Which types of cubic operator raise the lower bound

Example 1: sulfur difluoride, in cc-pVDZ

Sulfur difluoride (F₂S, SMILES FSF, with its heavy atoms numbered from the left). Its nuclei are fixed at these points, in Å:
F1 0 −1.226 0.507
S 0 0 −0.571
F3 0 1.226 0.507
We keep 20 electrons in 39 localized RHF/cc-pVDZ orbitals, and freeze 14 core electrons. Filled in Hartree–Fock: 1 = s(F1), 2 = p(F1), 3 = px(F1), 4 = σ(F1–S), 5 = s(S), 6 = px(S), 7 = σ(S–F3), 8 = s(F3), 9 = p(F3), 10 = px(F3). Empty: 11 = σ*(F1–S–F3), 12 = σ*′(F1–S–F3). Outer (empty, and beyond the valence shells): 13–21 = s, px, py, pz, dxy, dyz, dz², dxz, dx²−y² on F1; 22–30 = s, px, py, pz, dxy, dyz, dz², dxz, dx²−y² on S; 31–39 = s, px, py, pz, dxy, dyz, dz², dxz, dx²−y² on F3.

H is the Hamiltonian in these orbitals, defined by its integrals rounded to doubles, and E₀ is its lowest singlet energy, in this finite basis and not the continuum. Energies are in millihartree, measured from the Hartree–Fock energy, rounded to −596.33253 hartree. Hartree–Fock means the solution that our iterations reach, which need not be the lowest. Bounds are proved, rounding errors included, and other numbers are only computed. The bounds are rounded outwards, and the windows between them come from the printed numbers, as do percentages. A solve can stop short of its optimum, usually by under 0.1 millihartree, so two solves of the same program can differ slightly.

A lower bound L comes from a semidefinite program that writes H − L as a sum of squares, plus terms that vanish at this electron number and spin. The P, Q and G conditions supply the squares O†O in which O is a sum of terms a_p a_q (P), of terms a†_p a†_q (Q), or of terms a†_p a_q and a constant (G). The T2′ condition supplies (C + u)†(C + u) + (C + v)(C + v)†, whose three-body parts cancel. Here C is a sum of cubic terms a†_p a_q a_r, and u and v are sums of single annihilators. We use the doublet part of T2′, in which C has spin ½ and is a sum of terms E_pq a_r, where E_pq = a†_p↑ a_q↑ + a†_p↓ a_q↓. The dual program minimizes the energy over one- and two-electron density matrices that give the vanishing terms a zero mean and no allowed square a negative one. No real state need have these relaxed density matrices. A square's mean is a quadratic form in its coefficients, so each condition says that this form's matrix has no negative eigenvalue. To write it, we normal-order the terms with respect to Hartree–Fock, and count distinct products of spin-orbital operators as orthonormal.

An upper bound comes from a trial state, for which we try two or more choices of orbitals and starting point, suggested by a rough solve with T2′, and keep the most promising. Apart from the bound, we compute the state's second-order perturbation correction, from a random sample of its terms if there are too many to sum.

A selected-CI trial state of about 2 million determinants in localized orbitals gives E₀ ≤ −520.0, and second-order perturbation theory would lower its energy by 11.3. P, Q and G give E₀ ≥ −688.9, so the window between the bounds is 168.9 wide.

The whole T2′ matrix has rows for 39³ = 59319 index triples pqr. It gives E₀ ≥ −538.0, a window of 18.0. We now build it up by type, with u and v ranging over all orbitals. We sort the orbitals into classes: n = 1–3, 5, 6, 8–10 (filled, on one atom); f = 4, 7 (other filled); e = 11, 12 (empty valence); o = 13–39 (outer). A pattern such as o†no stands for the terms a†_p a_q a_r with p in o, one of q and r in n and the other in o, and ∗ is any orbital. Each round tries adding each of several patterns, and keeps the one that gains most. We stop after 11 rounds, or sooner if we have 94% of the whole matrix's gain or fewer than three candidates.

Before trying a change, we find the lowest and the fifth-lowest eigenvalue of the enlarged T2′ matrix at the present relaxed density matrices, in thousandths. A negative eigenvalue is a violation, and any above −0.05 is shown as 0.

We consider the patterns with at most one ∗ and, since their lowest eigenvalues all look small beside the whole matrix's gain, also those with two ∗. A round's candidates are those that hold under 45% of all triples and would add something, counting as one any that would add the same triples. If that makes 20 or more, we cut them down to those that would add at least 10% to our triples, or at least 2% of all triples. If there are more than twelve candidates, we make a quick estimate of the lowest eigenvalue with each, and try the seven with the lowest estimates, and four others at random.

Round 1. We try 11 of the 70 candidates.
pattern | new triples | lowest eigenvalue | fifth
n†n∗ | 4480 | −7.2 | −4.2
n†o∗ | 11016 | −13.2 | −3.3
f†nn | 128 | 0 | 0
e†e∗ | 304 | 0 | 0
o†nf | 864 | 0 | 0
o†fe | 216 | 0 | 0
∗†no | 16848 | −6.0 | −4.1
n†∗∗ | 12168 | −30.7 | −13.1
∗†n∗ | 21840 | −18.3 | −14.0
∗†f∗ | 5928 | −6.7 | −5.0
∗†e∗ | 5928 | −11.6 | −5.9
Gains (here and below, from the unrounded bounds), largest first: ∗†n∗ 85.5, n†∗∗ 22.7, ∗†no 13.7, n†o∗ 8.0, ∗†e∗ 7.5, ∗†f∗ 5.5, n†n∗ 1.2, f†nn 0.00, e†e∗ 0.00, o†nf 0.00, o†fe 0.00.
We add ∗†n∗, which makes 21840 triples and gives E₀ ≥ −603.4, a window of 83.4.

Round 2, with ∗†n∗. We try 11 of the 18 candidates.
pattern | new triples | lowest eigenvalue | fifth
n†o∗ | 7560 | −5.3 | −1.8
f†o∗ | 1890 | −4.6 | −1.1
e†oo | 1458 | −0.5 | −0.1
o†eo | 2916 | −2.7 | −1.4
∗†fo | 4212 | −3.4 | −1.9
∗†eo | 4212 | −4.7 | −2.1
n†∗∗ | 7688 | −8.9 | −2.9
f†∗∗ | 1922 | −6.7 | −2.6
∗†f∗ | 4680 | −10.9 | −4.6
e†∗∗ | 1922 | −7.7 | −1.6
∗†e∗ | 4680 | −9.5 | −7.0
Gains, largest first: ∗†f∗ 44.2, ∗†e∗ 29.4, n†∗∗ 17.6, ∗†fo 15.4, f†∗∗ 14.9, ∗†eo 14.7, n†o∗ 12.7, e†∗∗ 9.9, f†o∗ 8.5, o†eo 7.7, e†oo 1.5.
We add ∗†f∗, which makes 26520 triples and gives E₀ ≥ −559.2, a window of 39.2.

Round 3, with ∗†n∗ and ∗†f∗. We try 11 of the 14 candidates.
pattern | new triples | lowest eigenvalue | fifth
n†o∗ | 6696 | −3.2 | −0.8
f†oo | 1458 | −0.2 | −0.1
e†o∗ | 1674 | −0.7 | −0.2
o†eo | 2916 | −2.1 | −1.0
o†e∗ | 3024 | −2.2 | −1.5
o†oo | 19683 | −1.4 | −0.8
∗†eo | 4212 | −2.5 | −1.8
n†∗∗ | 6728 | −5.3 | −1.0
f†∗∗ | 1682 | −1.2 | −0.4
e†∗∗ | 1682 | −1.3 | −0.4
∗†e∗ | 4368 | −4.4 | −3.0
Gains, largest first: ∗†e∗ 13.1, n†∗∗ 10.0, ∗†eo 8.5, n†o∗ 7.0, o†e∗ 5.8, o†eo 4.8, o†oo 3.9, f†∗∗ 3.0, e†∗∗ 1.9, e†o∗ 1.7, f†oo 0.71.
We add ∗†e∗, which makes 30888 triples and gives E₀ ≥ −546.1, a window of 26.1.

So 52% of the triples gain 142.8 of the possible 150.9, or 95%.

Example 2: KrF⁺ at 4.05 Å (singlet), in 6-31G

The definitions and methods carry over from above, with every symbol now referring to this example.

KrF⁺, with its nuclei 4.05 Å apart along z. We keep 14 electrons in 21 localized RHF/6-31G orbitals, and freeze 30 core electrons. Filled in Hartree–Fock: 1 = s(Kr), 2 = px(Kr), 3 = py(Kr), 4 = σ(Kr–F), 5 = s(F), 6 = px(F), 7 = py(F). Empty: 8 = σ*(Kr–F). Outer (empty, and beyond the valence shells): 9–17 = s, px, py, pz, dxy, dyz, dz², dxz, dx²−y² on Kr; 18–21 = s, px, py, pz on F.

Energies are in millihartree, measured from the Hartree–Fock energy, rounded to −2850.29312 hartree.

A selected-CI trial state of about 200,000 determinants in atom-centred orbitals gives E₀ ≤ −327.1, and second-order perturbation theory would lower its energy by less than 0.01. P, Q and G give E₀ ≥ −371.5, so the window between the bounds is 44.4 wide.

The whole T2′ matrix has rows for 21³ = 9261 index triples pqr. It gives E₀ ≥ −338.7, a window of 11.6. We now build it up by type, with u and v ranging over all orbitals. We sort the orbitals into classes: f = 1–7 (filled); e = 8 (empty valence); o = 9–21 (outer). A pattern such as o†fo stands for the terms a†_p a_q a_r with p in o, one of q and r in f and the other in o, and ∗ is any orbital. Each round tries adding each of several patterns, and keeps the one that gains most per new triple.

We consider the patterns with at most one ∗. If there are more than twelve candidates, we make a quick estimate of the lowest eigenvalue with each, and try the seven with the lowest ratio of that to (new triples)^0.6, and four others at random.

Round 1. We try 11 of the 32 candidates.
pattern | new triples | lowest eigenvalue | fifth
f†ff | 343 | −2.2 | −0.8
f†fo | 1274 | −2.3 | −0.9
f†f∗ | 1715 | −2.7 | −2.2
f†o∗ | 2639 | −3.0 | −2.1
e†f∗ | 245 | 0 | 0
o†fe | 182 | 0 | 0
o†f∗ | 3185 | −2.6 | −2.5
o†oo | 2197 | −0.1 | −0.1
∗†ff | 1029 | −3.5 | −2.3
∗†fo | 3822 | −2.9 | −2.3
∗†oo | 3549 | −2.6 | −0.2
Gains (here and below, from the unrounded bounds), largest first: o†f∗ 6.7, ∗†fo 4.1, ∗†ff 2.6, f†o∗ 1.6, ∗†oo 0.94, f†f∗ 0.48, f†fo 0.16, o†oo 0.02, f†ff 0.00, e†f∗ 0.00, o†fe 0.00.
We add ∗†ff, which makes 1029 triples and gives E₀ ≥ −369.0, a window of 41.9.

Round 2, with ∗†ff. We try 11 of the 20 candidates.
pattern | new triples | lowest eigenvalue | fifth
f†fo | 1274 | −2.0 | −1.0
f†e∗ | 287 | −1.7 | −0.5
f†oo | 1183 | −2.3 | −0.1
f†o∗ | 2639 | −3.6 | −1.5
e†oo | 169 | −0.8 | 0
o†fe | 182 | −2.9 | −0.6
o†eo | 338 | −0.8 | −0.2
o†e∗ | 533 | −3.7 | −0.9
o†oo | 2197 | −1.8 | −1.4
∗†fe | 294 | −3.5 | −1.8
∗†oo | 3549 | −4.3 | −1.9
Gains, largest first: o†e∗ 13.4, ∗†fe 11.6, o†fe 9.3, ∗†oo 6.5, f†o∗ 4.3, o†oo 3.3, f†fo 1.9, f†oo 1.6, o†eo 0.57, f†e∗ 0.28, e†oo 0.20.
We add o†fe, which makes 1211 triples and gives E₀ ≥ −359.7, a window of 32.6.

Round 3, with ∗†ff and o†fe. We try 11 of the 17 candidates.
pattern | new triples | lowest eigenvalue | fifth
f†f∗ | 1372 | −3.2 | −1.7
f†eo | 182 | −0.1 | 0
f†e∗ | 287 | −2.9 | −1.5
f†o∗ | 2639 | −2.9 | −1.2
e†f∗ | 196 | −1.3 | −0.1
e†o∗ | 377 | −0.5 | −0.1
o†fo | 2366 | −3.0 | −2.3
o†eo | 338 | −0.9 | −0.2
o†e∗ | 351 | −3.2 | −0.4
o†oo | 2197 | −2.6 | −1.9
∗†eo | 546 | −1.1 | −0.3
Gains, largest first: o†fo 5.1, f†o∗ 4.3, o†e∗ 4.1, o†oo 3.9, f†f∗ 3.4, f†e∗ 1.7, e†f∗ 0.98, ∗†eo 0.66, e†o∗ 0.34, o†eo 0.34, f†eo 0.05.
We add o†e∗, which makes 1562 triples and gives E₀ ≥ −355.6, a window of 28.5.

Round 4, with ∗†ff, o†fe and o†e∗. We try 11 of the 15 candidates.
pattern | new triples | lowest eigenvalue | fifth
f†f∗ | 1372 | −4.4 | −1.7
f†eo | 182 | −0.1 | −0.1
f†e∗ | 287 | −3.8 | −1.5
e†fo | 182 | −0.8 | −0.1
e†f∗ | 196 | −1.3 | −0.4
e†oo | 169 | −0.3 | 0
e†o∗ | 377 | −1.1 | −0.2
o†fo | 2366 | −2.8 | −2.1
o†oo | 2197 | −2.7 | −1.7
∗†fo | 3822 | −3.4 | −2.6
∗†eo | 208 | −0.2 | −0.1
Gains, largest first: ∗†fo 9.7, o†fo 6.7, f†f∗ 5.5, f†e∗ 3.8, o†oo 2.4, e†f∗ 1.5, e†o∗ 0.95, e†fo 0.50, ∗†eo 0.49, f†eo 0.16, e†oo 0.11.
We add f†e∗, which makes 1849 triples and gives E₀ ≥ −351.8, a window of 24.7.

Round 5, with ∗†ff, o†fe, o†e∗ and f†e∗. We try 11 of the 15 candidates.
pattern | new triples | lowest eigenvalue | fifth
f†oo | 1183 | −1.8 | −0.3
f†o∗ | 2457 | −2.9 | −1.1
e†fe | 14 | −2.0 | −0.3
e†fo | 182 | −0.3 | −0.1
e†f∗ | 196 | −2.0 | −0.4
e†ee | 1 | −0.1 | 0
e†e∗ | 41 | −2.1 | −0.4
e†oo | 169 | −0.3 | −0.1
e†o∗ | 377 | −0.5 | −0.1
o†fo | 2366 | −3.4 | −3.0
∗†fo | 3822 | −4.0 | −3.4
Gains, largest first: ∗†fo 10.6, o†fo 7.4, f†o∗ 5.0, e†f∗ 1.7, e†fe 1.5, f†oo 1.5, e†e∗ 1.5, e†o∗ 0.53, e†fo 0.25, e†oo 0.16, e†ee 0.03.
We add e†fe, which makes 1863 triples and gives E₀ ≥ −350.3, a window of 23.2.

Round 6, with ∗†ff, o†fe, o†e∗, f†e∗ and e†fe. We try 11 of the 13 candidates.
pattern | new triples | lowest eigenvalue | fifth
f†oo | 1183 | −1.9 | −0.2
f†o∗ | 2457 | −3.1 | −1.3
e†ee | 1 | 0 | 0
e†eo | 26 | 0 | 0
e†e∗ | 27 | 0 | 0
e†oo | 169 | −0.4 | 0
e†o∗ | 377 | −0.5 | −0.1
o†fo | 2366 | −3.4 | −2.1
o†oo | 2197 | −2.3 | −1.5
∗†fo | 3822 | −4.1 | −2.3
∗†oo | 3549 | −2.8 | −2.1
Gains, largest first: ∗†fo 9.1, o†fo 6.0, f†o∗ 4.7, ∗†oo 4.1, o†oo 1.9, f†oo 1.5, e†o∗ 0.29, e†oo 0.08, e†eo 0.05, e†e∗ 0.05, e†ee 0.01.
We add e†ee, which makes 1864 triples and gives E₀ ≥ −350.3, a window of 23.2.

Round 7, with ∗†ff, o†fe, o†e∗, f†e∗, e†fe and e†ee.
pattern | new triples | lowest eigenvalue | fifth
f†fo | 1274 | −1.3 | −1.0
f†oo | 1183 | −1.9 | −0.2
f†o∗ | 2457 | −3.1 | −1.2
e†fo | 182 | −0.4 | 0
e†eo | 26 | −0.1 | 0
e†oo | 169 | −0.5 | 0
e†o∗ | 377 | −0.6 | −0.1
o†fo | 2366 | −3.5 | −2.1
o†oo | 2197 | −2.3 | −1.5
∗†fo | 3822 | −4.2 | −2.3
∗†oo | 3549 | −3.0 | −2.1
Gains, largest first: ∗†fo 9.0, o†fo 5.9, f†o∗ 4.7, ∗†oo 4.1, f†fo 2.6, o†oo 1.9, f†oo 1.5, e†o∗ 0.35, e†fo 0.18, e†oo 0.08, e†eo 0.05.
We add o†fo, which makes 4230 triples and gives E₀ ≥ −344.3, a window of 17.2.

Round 8, with ∗†ff, o†fe, o†e∗, f†e∗, e†fe, e†ee and o†fo.
pattern | new triples | lowest eigenvalue | fifth
f†fo | 1274 | −1.0 | −0.5
f†oo | 1183 | −1.3 | −0.3
f†o∗ | 2457 | −1.5 | −0.9
e†fo | 182 | −0.1 | −0.1
e†eo | 26 | −0.1 | −0.1
e†oo | 169 | −0.2 | −0.1
e†o∗ | 377 | −0.2 | −0.1
o†oo | 2197 | −1.0 | −0.7
∗†fo | 1456 | −1.5 | −0.8
∗†oo | 3549 | −3.8 | −1.0
Gains, largest first: f†o∗ 3.8, ∗†fo 3.1, ∗†oo 2.9, f†fo 2.7, f†oo 1.4, o†oo 1.3, e†o∗ 0.43, e†fo 0.25, e†eo 0.13, e†oo 0.13.
We add e†eo, which makes 4256 triples and gives E₀ ≥ −344.2, a window of 17.1.

Round 9, with ∗†ff, o†fe, o†e∗, f†e∗, e†fe, e†ee, o†fo and e†eo.
pattern | new triples | lowest eigenvalue | fifth
f†fo | 1274 | −1.1 | −0.5
f†oo | 1183 | −1.4 | −0.4
f†o∗ | 2457 | −1.6 | −1.0
e†fo | 182 | −0.2 | −0.1
e†oo | 169 | −0.2 | −0.1
e†o∗ | 351 | −0.3 | −0.2
o†oo | 2197 | −1.0 | −0.7
∗†fo | 1456 | −1.9 | −1.0
∗†oo | 3549 | −3.8 | −1.1
Gains, largest first: f†o∗ 3.9, ∗†fo 3.4, f†fo 2.9, ∗†oo 2.9, f†oo 1.3, o†oo 1.3, e†o∗ 0.31, e†fo 0.18, e†oo 0.09.
We add ∗†fo, which makes 5712 triples and gives E₀ ≥ −340.8, a window of 13.7.

Round 10, with ∗†ff, o†fe, o†e∗, f†e∗, e†fe, e†ee, o†fo, e†eo and ∗†fo.
pattern | new triples | lowest eigenvalue | fifth
f†oo | 1183 | −0.5 | −0.2
e†oo | 169 | −0.1 | 0
o†oo | 2197 | −0.4 | −0.3
∗†oo | 3549 | −0.6 | −0.4
Gains, largest first: ∗†oo 2.0, f†oo 0.88, o†oo 0.82, e†oo 0.04.
We add f†oo, which makes 6895 triples and gives E₀ ≥ −339.9, a window of 12.8.

So 74% of the triples gain 31.6 of the possible 32.8, or 96%.

Example 3: sulfur dioxide with its S–O3 bond stretched to 2.00 Å, in 3-21G

The definitions and methods carry over from above, with every symbol now referring to this example.

Sulfur dioxide (O₂S, SMILES O=S=O, with its heavy atoms numbered from the left), with its S–O3 bond stretched from 1.43 to 2.00 Å. Its nuclei are fixed at these points, in Å:
O1 0.409 −1.31 0
S −0.442 −0.156 0
O3 0.474 1.622 0
We keep 18 electrons in 24 localized RHF/3-21G orbitals, and freeze 14 core electrons. Filled in Hartree–Fock: 1 = sp(O1), 2 = p(O1), 3 = σ(O1–S), 4 = πz(O1–S), 5 = sp(S), 6 = σ(S–O3), 7 = s(O3), 8 = p(O3), 9 = pz(O3). Empty: 10 = σ*(O1–S), 11 = πz*(O1–S), 12 = σ*(S–O3). Outer (empty, and beyond the valence shells): 13–16 = s, px, py, pz on O1; 17–20 = s, px, py, pz on S; 21–24 = s, px, py, pz on O3.

Energies are in millihartree, measured from the Hartree–Fock energy, rounded to −544.18176 hartree.

A selected-CI trial state of about 1 million determinants in natural orbitals gives E₀ ≤ −405.2, and second-order perturbation theory would lower its energy by 8.1. P, Q and G give E₀ ≥ −507.2, so the window between the bounds is 102.0 wide.

The whole T2′ matrix has rows for 24³ = 13824 index triples pqr. It gives E₀ ≥ −420.3, a window of 15.1. We now build it up by type, with u and v ranging over all orbitals. We sort the orbitals into classes: f = 1–9 (filled); e = 10–12 (empty valence); o = 13–24 (outer). A pattern such as o†fo stands for the terms a†_p a_q a_r with p in o, one of q and r in f and the other in o, and ∗ is any orbital. Each round tries adding each of several patterns, and keeps the one that gains most per new triple.

We consider the patterns with a class for every index and, since their lowest eigenvalues all look small beside the whole matrix's gain, also those with two ∗. If there are more than twelve candidates, we make a quick estimate of the lowest eigenvalue with each, and try the seven with the lowest ratio of that to (new triples)^0.6, and four others at random.

Round 1. We try 11 of the 21 candidates.
pattern | new triples | lowest eigenvalue | fifth
f†ff | 729 | −3.0 | −1.8
f†fe | 486 | −8.1 | −2.7
f†ee | 81 | 0 | 0
f†eo | 648 | 0 | 0
e†ff | 243 | −3.7 | 0
e†ee | 27 | 0 | 0
o†fo | 2592 | −2.2 | −1.1
o†oo | 1728 | −0.5 | −0.1
f†∗∗ | 5184 | −33.3 | −24.4
e†∗∗ | 1728 | −14.8 | −4.0
∗†e∗ | 3240 | −32.8 | −20.5
Gains (here and below, from the unrounded bounds), largest first: f†∗∗ 32.6, ∗†e∗ 19.2, e†∗∗ 2.1, o†fo 1.1, f†fe 0.60, f†ff 0.17, e†ff 0.16, f†ee 0.00, f†eo 0.00, e†ee 0.00, o†oo 0.00.
We add f†∗∗, which makes 5184 triples and gives E₀ ≥ −474.6, a window of 69.4.

Round 2, with f†∗∗. We try 11 of the 14 candidates.
pattern | new triples | lowest eigenvalue | fifth
e†ff | 243 | −5.7 | −1.9
e†fe | 162 | −6.7 | −2.7
e†fo | 648 | −2.4 | −1.6
e†ee | 27 | −6.9 | −1.2
e†eo | 216 | −3.6 | −1.3
e†oo | 432 | −1.7 | −0.7
o†ff | 972 | −3.0 | −1.6
o†fo | 2592 | −3.1 | −2.2
o†ee | 108 | −0.6 | −0.3
e†∗∗ | 1728 | −15.6 | −9.4
∗†e∗ | 2025 | −12.7 | −7.6
Gains, largest first: ∗†e∗ 18.1, e†∗∗ 16.7, o†fo 7.9, o†ff 7.5, e†fe 3.9, e†eo 3.4, e†ff 3.2, e†fo 3.0, e†oo 2.3, e†ee 1.3, o†ee 0.56.
We add e†ee, which makes 5211 triples and gives E₀ ≥ −473.3, a window of 68.1.

Round 3, with f†∗∗ and e†ee. We try 11 of the 13 candidates.
pattern | new triples | lowest eigenvalue | fifth
e†ff | 243 | −6.4 | −1.8
e†fe | 162 | −4.7 | −2.9
e†fo | 648 | −2.3 | −1.6
e†eo | 216 | −4.0 | −1.3
o†ff | 972 | −2.9 | −1.6
o†fe | 648 | −2.1 | −1.2
o†fo | 2592 | −3.2 | −2.3
o†ee | 108 | −0.7 | −0.3
o†eo | 864 | −2.7 | −1.8
e†∗∗ | 1701 | −13.2 | −7.2
∗†e∗ | 1998 | −8.4 | −5.8
Gains, largest first: ∗†e∗ 16.8, e†∗∗ 15.3, o†fo 8.5, o†ff 7.7, e†fe 3.8, e†eo 3.7, o†eo 3.6, e†ff 3.4, e†fo 3.0, o†fe 2.9, o†ee 0.64.
We add e†fe, which makes 5373 triples and gives E₀ ≥ −469.6, a window of 64.4.

Round 4, with f†∗∗, e†ee and e†fe.
pattern | new triples | lowest eigenvalue | fifth
e†ff | 243 | −5.4 | −1.4
e†fo | 648 | −2.0 | −1.5
e†eo | 216 | −2.8 | −1.2
e†oo | 432 | −1.5 | −0.7
o†ff | 972 | −2.8 | −1.7
o†fe | 648 | −2.4 | −1.4
o†fo | 2592 | −3.3 | −2.2
o†ee | 108 | −1.1 | −0.4
o†eo | 864 | −2.5 | −2.0
o†oo | 1728 | −1.6 | −1.3
e†∗∗ | 1539 | −7.0 | −3.8
∗†e∗ | 1836 | −4.5 | −3.2
Gains, largest first: ∗†e∗ 13.0, e†∗∗ 11.5, o†ff 8.7, o†fo 8.6, o†oo 5.0, o†eo 4.5, o†fe 3.9, e†ff 3.4, e†fo 3.0, e†eo 3.0, e†oo 2.5, o†ee 0.70.
We add e†ff, which makes 5616 triples and gives E₀ ≥ −466.2, a window of 61.0.

Round 5, with f†∗∗, e†ee, e†fe and e†ff.
pattern | new triples | lowest eigenvalue | fifth
e†fo | 648 | −2.1 | −1.2
e†eo | 216 | −2.1 | −0.9
e†oo | 432 | −1.5 | −0.7
o†ff | 972 | −3.3 | −2.1
o†fe | 648 | −2.9 | −1.3
o†fo | 2592 | −3.6 | −2.1
o†ee | 108 | −0.9 | −0.4
o†eo | 864 | −2.8 | −1.8
o†oo | 1728 | −1.8 | −1.4
e†∗∗ | 1296 | −3.8 | −2.4
∗†e∗ | 1836 | −4.2 | −3.2
Gains, largest first: ∗†e∗ 13.9, o†ff 12.2, o†fo 9.2, e†∗∗ 8.2, o†oo 6.2, o†eo 4.9, o†fe 4.5, e†eo 2.9, e†fo 2.7, e†oo 2.4, o†ee 0.72.
We add e†eo, which makes 5832 triples and gives E₀ ≥ −463.3, a window of 58.1.

Round 6, with f†∗∗, e†ee, e†fe, e†ff and e†eo.
pattern | new triples | lowest eigenvalue | fifth
e†fo | 648 | −2.0 | −1.0
e†oo | 432 | −1.6 | −0.7
o†ff | 972 | −3.0 | −1.9
o†fe | 648 | −2.9 | −1.0
o†fo | 2592 | −3.3 | −2.0
o†ee | 108 | −0.6 | −0.3
o†eo | 864 | −2.6 | −1.5
o†oo | 1728 | −1.4 | −1.2
e†∗∗ | 1080 | −2.5 | −1.5
∗†e∗ | 1620 | −3.6 | −2.4
Gains, largest first: o†ff 11.4, ∗†e∗ 10.9, o†fo 8.5, e†∗∗ 5.3, o†oo 4.9, o†eo 4.7, o†fe 4.0, e†fo 2.6, e†oo 2.5, o†ee 0.67.
We add o†ff, which makes 6804 triples and gives E₀ ≥ −451.8, a window of 46.6.

Round 7, with f†∗∗, e†ee, e†fe, e†ff, e†eo and o†ff.
pattern | new triples | lowest eigenvalue | fifth
e†fo | 648 | −1.4 | −0.7
e†oo | 432 | −1.6 | −0.8
o†fe | 648 | −3.7 | −2.3
o†fo | 2592 | −3.5 | −1.8
o†ee | 108 | −0.5 | −0.2
o†eo | 864 | −2.9 | −1.0
o†oo | 1728 | −1.0 | −0.6
e†∗∗ | 1080 | −1.9 | −1.4
∗†e∗ | 1620 | −4.2 | −3.0
Gains, largest first: ∗†e∗ 23.0, o†fe 13.9, o†fo 9.0, e†∗∗ 6.5, o†eo 4.5, o†oo 4.0, e†oo 3.3, e†fo 3.0, o†ee 0.57.
We add o†fe, which makes 7452 triples and gives E₀ ≥ −438.0, a window of 32.8.

Round 8, with f†∗∗, e†ee, e†fe, e†ff, e†eo, o†ff and o†fe.
pattern | new triples | lowest eigenvalue | fifth
e†fo | 648 | −1.2 | −0.6
e†oo | 432 | −0.7 | −0.2
o†fo | 2592 | −3.4 | −1.9
o†ee | 108 | −2.8 | −1.8
o†eo | 864 | −3.2 | −1.2
o†oo | 1728 | −0.9 | −0.6
e†∗∗ | 1080 | −1.6 | −0.7
∗†e∗ | 972 | −3.5 | −2.5
Gains, largest first: ∗†e∗ 9.1, o†fo 8.7, o†eo 5.5, e†∗∗ 5.1, e†fo 3.9, o†ee 3.1, o†oo 2.9, e†oo 1.0.
We add o†ee, which makes 7560 triples and gives E₀ ≥ −434.8, a window of 29.6.

Round 9, with f†∗∗, e†ee, e†fe, e†ff, e†eo, o†ff, o†fe and o†ee.
pattern | new triples | lowest eigenvalue | fifth
e†fo | 648 | −0.9 | −0.5
e†oo | 432 | −0.4 | −0.1
o†fo | 2592 | −3.6 | −1.9
o†eo | 864 | −3.3 | −1.1
o†oo | 1728 | −0.6 | −0.4
e†∗∗ | 1080 | −0.9 | −0.6
Gains, largest first: o†fo 8.5, o†eo 6.0, e†∗∗ 4.8, e†fo 3.8, o†oo 1.3, e†oo 0.90.
We add o†eo, which makes 8424 triples and gives E₀ ≥ −428.8, a window of 23.6.

Round 10, with f†∗∗, e†ee, e†fe, e†ff, e†eo, o†ff, o†fe, o†ee and o†eo.
pattern | new triples | lowest eigenvalue | fifth
e†fo | 648 | −0.7 | −0.3
e†oo | 432 | −0.4 | −0.2
o†fo | 2592 | −1.8 | −1.1
o†oo | 1728 | −0.6 | −0.3
e†∗∗ | 1080 | −0.7 | −0.4
Gains, largest first: o†fo 6.6, e†∗∗ 2.5, e†fo 1.7, o†oo 1.4, e†oo 0.95.
We add e†fo, which makes 9072 triples and gives E₀ ≥ −427.2, a window of 22.0.

Round 11, with f†∗∗, e†ee, e†fe, e†ff, e†eo, o†ff, o†fe, o†ee, o†eo and e†fo.
pattern | new triples | lowest eigenvalue | fifth
e†oo | 432 | −0.3 | −0.1
o†fo | 2592 | −1.6 | −1.1
o†oo | 1728 | −0.6 | −0.4
Gains, largest first: o†fo 6.1, o†oo 1.6, e†oo 0.83.
We add o†fo, which makes 11664 triples and gives E₀ ≥ −421.1, a window of 15.9.

So 84% of the triples gain 86.1 of the possible 86.9, or 99%.

Example 4: H₅⁻ as a flat ring with equal angles and spacing 1.55 Å (singlet), in cc-pVDZ

The definitions and methods carry over from above, with every symbol now referring to this example.

H₅⁻, as a flat ring with equal angles and spacing 1.55 Å. Its nuclei are fixed at these points, in Å:
H1 0 0 1.319
H2 1.254 0 0.407
H3 0.775 0 −1.067
H4 −0.775 0 −1.067
H5 −1.254 0 0.407
We keep all 6 electrons in 25 localized RHF/cc-pVDZ orbitals. Filled in Hartree–Fock: 1 = σ(H2–H1–H5), 2 = σ(H2–H3), 3 = σ(H4–H5). Empty: 4 = σ*(H1–H2–H3), 5 = σ*(H1–H5–H4). Outer (empty, and beyond the valence shells): 6–9 = s, px, py, pz on H1; 10–13 = s, px, py, pz on H2; 14–17 = s, px, py, pz on H3; 18–21 = s, px, py, pz on H4; 22–25 = s, px, py, pz on H5.

Energies are in millihartree, measured from the Hartree–Fock energy, rounded to −2.56119 hartree.

A selected-CI trial state of about 500,000 determinants in natural orbitals gives E₀ ≤ −134.6, and second-order perturbation theory would lower its energy by less than 0.01. P, Q and G give E₀ ≥ −149.7, so the window between the bounds is 15.1 wide.

The whole T2′ matrix has rows for 25³ = 15625 index triples pqr. It gives E₀ ≥ −135.5, a window of 0.9. We now build it up by type, with u and v ranging over all orbitals. We sort the orbitals into classes: f = 1–3 (filled); e = 4, 5 (empty valence); o = 6–25 (outer). A pattern such as o†fo stands for the terms a†_p a_q a_r with p in o, one of q and r in f and the other in o. Each round tries adding each of several patterns, and keeps the one that gains most per new triple.

We consider the patterns with a class for every index. If there are more than twelve candidates, we make a quick estimate of the lowest eigenvalue with each, and try the seven with the lowest ratio of that to (new triples)^0.6, and four others at random.

Round 1. We try 11 of the 17 candidates.
pattern | new triples | lowest eigenvalue | fifth
f†ff | 27 | 0 | 0
f†fe | 36 | −5.2 | −1.2
f†fo | 360 | 0 | 0
f†eo | 240 | 0 | 0
f†oo | 1200 | 0 | 0
e†ff | 18 | −5.9 | 0
e†fe | 24 | −5.5 | 0
o†ff | 180 | −0.1 | 0
o†fe | 240 | 0 | 0
o†fo | 2400 | −0.1 | −0.1
o†eo | 1600 | −0.1 | −0.1
Gains (here and below, from the unrounded bounds), largest first: e†ff 0.75, f†fe 0.58, e†fe 0.29, f†ff 0.00, f†fo 0.00, f†eo 0.00, f†oo 0.00, o†ff 0.00, o†fe 0.00, o†fo 0.00, o†eo 0.00.
We add e†ff, which makes 18 triples and gives E₀ ≥ −149.0, a window of 14.4.

Round 2, with e†ff. We try 11 of the 16 candidates.
pattern | new triples | lowest eigenvalue | fifth
f†ff | 27 | −2.4 | 0
f†fe | 36 | −6.4 | −1.3
f†ee | 12 | 0 | 0
f†eo | 240 | 0 | 0
e†fe | 24 | −2.0 | −0.3
e†fo | 240 | −0.3 | 0
e†ee | 8 | −4.2 | 0
o†ff | 180 | −4.7 | −0.1
o†fo | 2400 | −1.2 | −0.2
o†ee | 80 | −1.6 | 0
o†eo | 1600 | −2.4 | −0.1
Gains, largest first: f†fe 1.3, o†ff 1.2, o†eo 0.64, o†fo 0.44, f†ff 0.32, e†ee 0.30, o†ee 0.27, e†fo 0.05, e†fe 0.01, f†ee 0.00, f†eo 0.00.
We add e†ee, which makes 26 triples and gives E₀ ≥ −148.7, a window of 14.1.

Round 3, with e†ff and e†ee. We try 11 of the 15 candidates.
pattern | new triples | lowest eigenvalue | fifth
f†ff | 27 | −2.0 | 0
f†fe | 36 | −12.2 | −5.5
f†fo | 360 | −0.5 | 0
f†eo | 240 | 0 | 0
e†fe | 24 | −2.1 | −0.3
e†fo | 240 | −0.4 | 0
e†oo | 800 | 0 | 0
o†ff | 180 | −4.5 | −0.1
o†fo | 2400 | −1.1 | −0.1
o†ee | 80 | −1.9 | 0
o†eo | 1600 | −2.9 | −0.1
Gains, largest first: f†fe 1.6, o†ff 1.2, o†eo 0.69, o†fo 0.40, f†ff 0.27, o†ee 0.26, f†fo 0.08, e†fo 0.06, e†fe 0.03, e†oo 0.01, f†eo 0.00.
We add f†fe, which makes 62 triples and gives E₀ ≥ −147.1, a window of 12.5.

Round 4, with e†ff, e†ee and f†fe. We try 11 of the 14 candidates.
pattern | new triples | lowest eigenvalue | fifth
f†ff | 27 | −2.5 | −0.1
f†fo | 360 | −1.1 | −0.2
f†ee | 12 | −0.3 | 0
e†fe | 24 | −2.7 | 0
e†fo | 240 | −0.4 | 0
e†eo | 160 | −0.4 | 0
o†ff | 180 | −2.6 | −0.7
o†fe | 240 | −0.3 | 0
o†fo | 2400 | −0.6 | −0.2
o†ee | 80 | −0.6 | 0
o†eo | 1600 | −2.7 | −1.0
Gains, largest first: o†eo 0.85, o†ff 0.83, o†fo 0.35, f†ff 0.27, f†fo 0.17, e†fe 0.14, e†eo 0.09, e†fo 0.08, o†fe 0.07, o†ee 0.07, f†ee 0.01.
We add f†ff, which makes 89 triples and gives E₀ ≥ −146.8, a window of 12.2.

Round 5, with e†ff, e†ee, f†fe and f†ff. We try 11 of the 13 candidates.
pattern | new triples | lowest eigenvalue | fifth
f†fo | 360 | −1.6 | −0.7
f†ee | 12 | −0.2 | 0
f†eo | 240 | −1.4 | −0.4
f†oo | 1200 | −0.3 | 0
e†fe | 24 | −4.7 | −0.9
e†eo | 160 | −0.8 | −0.3
o†ff | 180 | −3.7 | −1.4
o†fe | 240 | −0.5 | −0.1
o†fo | 2400 | −0.9 | −0.3
o†ee | 80 | −1.3 | −0.2
o†eo | 1600 | −2.6 | −1.4
Gains, largest first: o†ff 1.3, o†eo 0.92, o†fo 0.50, e†fe 0.33, f†fo 0.16, f†eo 0.11, o†fe 0.10, o†ee 0.09, e†eo 0.08, f†oo 0.02, f†ee 0.00.
We add e†fe, which makes 113 triples and gives E₀ ≥ −146.5, a window of 11.9.

Round 6, with e†ff, e†ee, f†fe, f†ff and e†fe.
pattern | new triples | lowest eigenvalue | fifth
f†fo | 360 | −1.3 | −0.5
f†ee | 12 | −2.5 | −0.3
f†eo | 240 | −2.4 | −0.8
f†oo | 1200 | −0.8 | −0.1
e†fo | 240 | −1.1 | −0.6
e†eo | 160 | −0.5 | −0.2
e†oo | 800 | −0.8 | −0.1
o†ff | 180 | −4.1 | −1.4
o†fe | 240 | −0.7 | −0.5
o†fo | 2400 | −2.0 | −1.1
o†ee | 80 | −1.1 | −0.3
o†eo | 1600 | −2.6 | −1.1
Gains, largest first: o†ff 2.0, o†fo 1.6, o†eo 1.2, f†eo 0.53, e†fo 0.38, f†ee 0.24, f†fo 0.23, o†ee 0.20, e†oo 0.16, o†fe 0.16, f†oo 0.13, e†eo 0.11.
We add f†ee, which makes 125 triples and gives E₀ ≥ −146.3, a window of 11.7.

Round 7, with e†ff, e†ee, f†fe, f†ff, e†fe and f†ee.
pattern | new triples | lowest eigenvalue | fifth
f†fo | 360 | −1.2 | −1.0
f†eo | 240 | −4.0 | −2.3
f†oo | 1200 | −3.1 | −0.3
e†fo | 240 | −1.9 | −0.9
e†eo | 160 | −0.4 | −0.1
e†oo | 800 | −0.4 | 0
o†ff | 180 | −4.1 | −1.1
o†fe | 240 | −1.4 | −0.5
o†fo | 2400 | −3.0 | −1.4
o†ee | 80 | −1.0 | −0.2
o†eo | 1600 | −2.3 | −0.7
Gains, largest first: o†fo 2.5, o†ff 2.1, o†eo 1.3, f†eo 1.0, e†fo 0.56, f†oo 0.37, o†ee 0.28, o†fe 0.25, f†fo 0.24, e†eo 0.11, e†oo 0.09.
We add o†ff, which makes 305 triples and gives E₀ ≥ −144.1, a window of 9.5.

Round 8, with e†ff, e†ee, f†fe, f†ff, e†fe, f†ee and o†ff.
pattern | new triples | lowest eigenvalue | fifth
f†fo | 360 | −1.0 | −0.5
f†eo | 240 | −2.9 | −1.2
f†oo | 1200 | −2.7 | −0.1
e†fo | 240 | −2.0 | −0.8
e†eo | 160 | −0.3 | 0
e†oo | 800 | −0.2 | 0
o†fe | 240 | −0.9 | −0.7
o†fo | 2400 | −3.1 | −1.5
o†ee | 80 | −0.2 | −0.1
o†eo | 1600 | −1.8 | −0.6
Gains, largest first: o†fo 3.7, o†fe 1.9, o†eo 1.1, f†eo 0.86, e†fo 0.82, f†oo 0.56, f†fo 0.29, o†ee 0.18, e†eo 0.11, e†oo 0.08.
We add o†fe, which makes 545 triples and gives E₀ ≥ −142.2, a window of 7.6.

Round 9, with e†ff, e†ee, f†fe, f†ff, e†fe, f†ee, o†ff and o†fe.
pattern | new triples | lowest eigenvalue | fifth
f†fo | 360 | −0.8 | −0.3
f†eo | 240 | −2.5 | −0.6
f†oo | 1200 | −2.4 | −0.3
e†fo | 240 | −1.7 | −0.5
e†eo | 160 | −0.2 | 0
e†oo | 800 | −0.1 | 0
o†fo | 2400 | −3.0 | −1.5
o†ee | 80 | −0.4 | −0.2
o†eo | 1600 | −1.8 | −0.5
Gains, largest first: o†fo 3.2, o†eo 1.2, e†fo 0.89, f†eo 0.83, f†oo 0.55, o†ee 0.41, f†fo 0.28, e†eo 0.12, e†oo 0.10.
We add o†ee, which makes 625 triples and gives E₀ ≥ −141.8, a window of 7.2.

Round 10, with e†ff, e†ee, f†fe, f†ff, e†fe, f†ee, o†ff, o†fe and o†ee.
pattern | new triples | lowest eigenvalue | fifth
f†fo | 360 | −0.9 | −0.2
f†eo | 240 | −2.4 | −0.6
f†oo | 1200 | −2.3 | −0.2
e†fo | 240 | −1.7 | −0.5
e†eo | 160 | −0.2 | 0
e†oo | 800 | −0.1 | 0
o†fo | 2400 | −3.0 | −1.5
o†eo | 1600 | −1.8 | −0.5
Gains, largest first: o†fo 3.1, o†eo 1.2, e†fo 0.96, f†eo 0.85, f†oo 0.54, f†fo 0.26, e†eo 0.12, e†oo 0.08.
We add e†fo, which makes 865 triples and gives E₀ ≥ −140.8, a window of 6.2.

Round 11, with e†ff, e†ee, f†fe, f†ff, e†fe, f†ee, o†ff, o†fe, o†ee and e†fo.
pattern | new triples | lowest eigenvalue | fifth
f†fo | 360 | −0.3 | −0.1
f†eo | 240 | −0.9 | 0
f†oo | 1200 | −2.8 | −0.2
e†eo | 160 | −0.2 | 0
e†oo | 800 | −0.1 | 0
o†fo | 2400 | −2.8 | −1.4
o†eo | 1600 | −1.8 | −0.3
Gains, largest first: o†fo 2.9, o†eo 1.2, f†oo 0.83, f†eo 0.47, f†fo 0.33, e†eo 0.15, e†oo 0.11.
We add f†eo, which makes 1105 triples and gives E₀ ≥ −140.3, a window of 5.7.

So 7.1% of the triples gain 9.4 of the possible 14.2, or 66%.